Quenched free energy of a disordered three-state Potts ladder

Each site of an infinite two-leg ladder has one of three colours. A step adds a rung, with weight u if its colours agree or v if not, times x for each leg along which the colour repeats. Steps are independently of type A with (u, v) = (4, 1) or B with (u, v) = (1, 4), with probabilities 4/5 and 1/5, and x = 4 throughout. Bound γ = lim ⟨ln Z⟩/N = −βf per step.

Bounds are rounded outwards (lower ones down, upper ones up), as are the least and greatest ratios below. Gaps come from the printed numbers.

The state is the last rung, alike or unlike. From the old state (row) to the new (column), the transfer matrices are A = [72 18; 36 27] and B = [18 72; 9 108].

By Jensen, averaging Z itself bounds γ from above: (4/5)A + (1/5)B = [306 144; 153 216]/5 has the characteristic polynomial 25λ² − 2610λ + 44064 and top eigenvalue (261 + 27√33)/5 ≈ 83.2206, so γ ≤ 4.4215. Multiplying each type's matrix by some c > 0 only adds ⟨ln c⟩ to γ, but can improve this annealed bound (Morita). Annealing shifts the types' frequencies to 0.785 and 0.215, and c = (11, 10) counters that. It gives [3348 1512; 1674 2268]/5, with eigenvalue (2808 + 1188√2)/5 ≈ 897.6171, and subtracting (4/5) ln 11 + (1/5) ln 10 leaves γ ≤ 4.4210. Such weights on runs of 2, 3 and 4 steps give 4.419028, 4.4189518 and 4.4189490. From below, ln Z is convex in the entries' logarithms, so each entry may be replaced by its geometric mean: [54.5658 23.7511; 27.2829 35.6267] has eigenvalue 72.2564, and γ ≥ 4.2802.

End the product of matrices with the column e = (3, 2), which doesn't change γ. A step M after the k steps W multiplies Z by a weighted mean of the ratios of WMe's components to We's, whatever came earlier. So the mean logarithms of the least and greatest ratio bound γ.
k = 0: Ae = (252, 162): 81 to 84; Be = (198, 243): 66 to 243/2. So (4/5) ln 81 + (1/5) ln 66 ≤ γ ≤ (4/5) ln 84 + (1/5) ln(243/2), or 4.353 ≤ γ ≤ 4.505.
k = 1: AAe = (21060, 13446): 83 to 585/7; ABe = (18630, 13689): 1035/14 to 169/2; BAe = (16200, 19764): 244/3 to 900/11; BBe = (21060, 28026): 1170/11 to 346/3. So (16/25) ln 83 + (4/25) ln(1035/14) + (4/25) ln(244/3) + (1/25) ln(1170/11) ≤ γ ≤ (16/25) ln(585/7) + (4/25) ln(169/2) + (4/25) ln(900/11) + (1/25) ln(346/3), or 4.406 ≤ γ ≤ 4.437.
k = 2: AAAe = (1758348, 1121202): 6921/83 to 5427/65; AABe = (1587762, 1040283): 75.392 to 77.368; ABAe = (1522152, 1116828): 81.585 to 81.705; ABBe = (2020788, 1514862): 108.469 to 110.663; BAAe = (1347192, 1641708): 5067/61 to 2079/25; BABe = (1320948, 1646082): 4077/50 to 83.287; BBAe = (1714608, 2280312): 81.364 to 5292/65; BBBe = (2396952, 3216348): 7398/65 to 114.764. The unrounded ratios give 4.4166 ≤ γ ≤ 4.4224.
k = 3: AAAAe = (146782692, 93572982): 83.457 to 5593/67; AAABe = (133043958, 85247073): 75.664 to 76.032; AABAe = (129697848, 84951828): 81.662 to 81.686; AABBe = (172764252, 113649642): 108.809 to 109.249; ABAAe = (126548568, 92825028): 83.114 to 2411/29; ABABe = (124737732, 91998342): 4753/58 to 82.375; ABBAe = (164497392, 123294312): 81.389 to 6268/77; ABBBe = (230474808, 173131668): 8782/77 to 114.289; BAAAe = (112376808, 136914948): 83.397 to 6423/77; BAABe = (103480092, 126640422): 76.811 to 77.140; BABAe = (107810352, 134316792): 81.597 to 81.616; BABBe = (145444248, 181792188): 110.105 to 110.440; BBAAe = (142452432, 189429192): 83.071 to 4071/49; BBABe = (142294968, 189665388): 8133/98 to 83.176; BBBAe = (195045408, 261705168): 81.367 to 81.373; BBBBe = (274722192, 368938152): 114.613 to 114.708. The unrounded ratios give 4.4185 ≤ γ ≤ 4.4197.

Gaps are relative to the plain annealed bound's excess over the last row's midpoint, 0.0026.
k | sequences | γ ≥ | γ ≤ | gap | time
3 | 16 | 4.4185 | 4.4197 | 46% | <0.01 s
4 | 32 | 4.41886 | 4.41908 | 8.5% | <0.01 s
5 | 64 | 4.418933 | 4.418973 | 1.5% | <0.01 s
6 | 128 | 4.4189459 | 4.4189534 | 0.29% | <0.01 s
7 | 256 | 4.4189483 | 4.4189498 | 0.058% | <0.01 s
8 | 512 | 4.41894878 | 4.41894905 | 0.010% | <0.01 s

The periodic chain AABAA grows at 4.3998 per step, below γ. Long pure stretches, with eigenvalues (99 + 9√57)/2 and 63 + 9√33, give 4.4881, above γ.